Zero-point energy of ²⁷Al³¹P⁺ from local energies

The ⁴Σ⁻ state of ²⁷Al³¹P⁺, not rotating and with electron spin ignored, is modelled in cm⁻¹ on the whole line by

H = −3.788 d²/dx² + V, V = 3838y² − 210y³ + 190y⁴, y = 1 − e⁻ˣ < 1.

Here x = 1.8(r − 2.502) for a bond length r in Å, and the reduced mass 14.42 u gives the kinetic coefficient K = 3.788. V was fitted to B3LYP/def2-TZVPP energies from 2.26 to 3.00 Å (rms error 2 cm⁻¹ about its unrounded minimum) and made to keep a single well outside that range; the rounded numbers define H.

Enclose the lowest eigenvalue E₀, and test the spectroscopic formulas for ²⁷Al³¹P⁺ against it. All claims are about this model, not about experiment.

Bounds, including any figure marked "at least", are rounded outwards (lower ones down, upper ones up). Slacks and percentages come from the printed numbers.

Expanding, V = 3838(x² − 1.055x³ + 0.7149x⁴ + …). Perturbation theory then gives levels Y₀₀ + ωₑ(v + ½) − ωₑxₑ(v + ½)², with ωₑ = 2√(3.788·3838) = 241.15011, ωₑxₑ = 3.83887 and Dunham's constant Y₀₀ = 0.09375.

A Morse curve D(y − η)² has levels (2v + 1)√(KD)(1 − η) − K(v + ½)². With D = 3782.6 and η = 0.0002, V minus that curve is about −0.0001513 + 1.513y + 55.4y² − 210y³ + 190y⁴, which is at least −0.01 (lowest at y = −0.013). So

E₀ ≥ √(3.788·3782.6)·0.9998 − 3.788/4 − 0.01 ≥ 118.72.

For A = d/dx + W(y), H = K A†A + U with U = V − KW² + K(1 − y)dW/dy, so E₀ ≥ min U. A linear W repeats the Morse comparison. A term wy² in W would cancel the −210y³ at w ≈ −0.870, and keeps U bounded below for |w| < √(190/3.788) = 7.08. Take

W = −0.5272 + 31.87y − 0.86y²,
U ≈ 119.6707 + 0.052y − 6.379y² − 2.355y³ + 187.2y⁴.

U has minima 119.6147 at y = −0.128 and 119.6178 at y = 0.133, so E₀ ≥ 119.614. That removes 91% of the Morse bound's slack. It is still 0.093 under the best upper bound below, 119.7069848. In an uncertified grid solution the discarded K⟨A†A⟩ accounts for 0.00019 cm⁻¹, and the rest is the mean of U above the bound.

From above, take φ = exp(−31.36x − 31.9e⁻ˣ). Integrating by parts, 63.8⟨yⁿ⁺¹⟩ = (1.08 − n)⟨yⁿ⟩ + n⟨yⁿ⁻¹⟩, so ⟨y⟩ = 0.01693, ⟨y²⟩ = 0.01569521, ⟨y³⟩ = 0.0003043 and ⟨y⁴⟩ = 0.00072886. The kinetic energy is 3.788·31.36/2, and

E₀ ≤ ⟨H⟩ ≈ 59.39584 + 60.23821 − 0.06391 + 0.13848, at most 119.7087.

The local energy Hφ/φ ≈ 119.733 + 9.667y − 16.71y² − 210y³ + 190y⁴ has variance σ² = 1.3622. Also V ≥ 3780y² − 0.1, which puts E₁ above 350.3. Temple's inequality, E₀ ≥ ⟨H⟩ − σ²/(E₁ − ⟨H⟩), then lowers ⟨H⟩ by 1.3622/(350.3 − 119.7087) ≈ 0.00591, to E₀ ≥ 119.7027.

Now multiply φ by a polynomial F(y). Any positive ψ gives Barta's bound E₀ ≥ min Hψ/ψ, which is the factorization with W = −ψ′/ψ; a linear program chooses F for it. Temple's bound uses the F of lowest energy (Ritz's). Each slack is the distance below 119.7069848, relative to the anharmonic shift |E₀ − ωₑ/2| = 0.868.

degree ≤ | Barta | slack | Temple | slack | Ritz (upper) | time
0 | 86.04 | 3880% | 119.7027 | 0.49% | 119.7087 | 200 ms
2 | 92.69 | 3110% | 119.7033 | 0.42% | 119.7085 | 500 ms
4 | none better | – | 119.7069844 | 4.6×10⁻⁵% | 119.7069849 | 500 ms
6 | none better | – | 119.7069847 | 1.2×10⁻⁵% | 119.7069848 | 0.98 s
8 | none better | – | 119.7069847 | 1.2×10⁻⁵% | 119.7069848 | 1.6 s

As x → ∞ (y → 1) the local energy tends to V(1) − Kp² = 3818 − 3.788·31.36² = 92.6929152 for every F that is positive at y = 1, because φ decays faster than the true state. No Barta bound of this form can pass that value.

No Barta bound in the table passes Temple's for φ alone. For ²⁷Al³¹P⁺ the best enclosure is 119.7069847 ≤ E₀ ≤ 119.7069848 cm⁻¹. Hence ωₑ/2 = 120.575 is too high by at least 0.86, ωₑ/2 − ωₑxₑ/4 = 119.6153 is too low by at least 0.091 and ωₑ/2 − ωₑxₑ/4 + Y₀₀ = 119.70909 is too high by at least 0.0021.

Gaps and ratios use the printed bounds unless stated. Intermediate decimals and uncertified values are each rounded from full precision. The final lower bound is the table's at degree 6, and the worked certificates are lower rungs.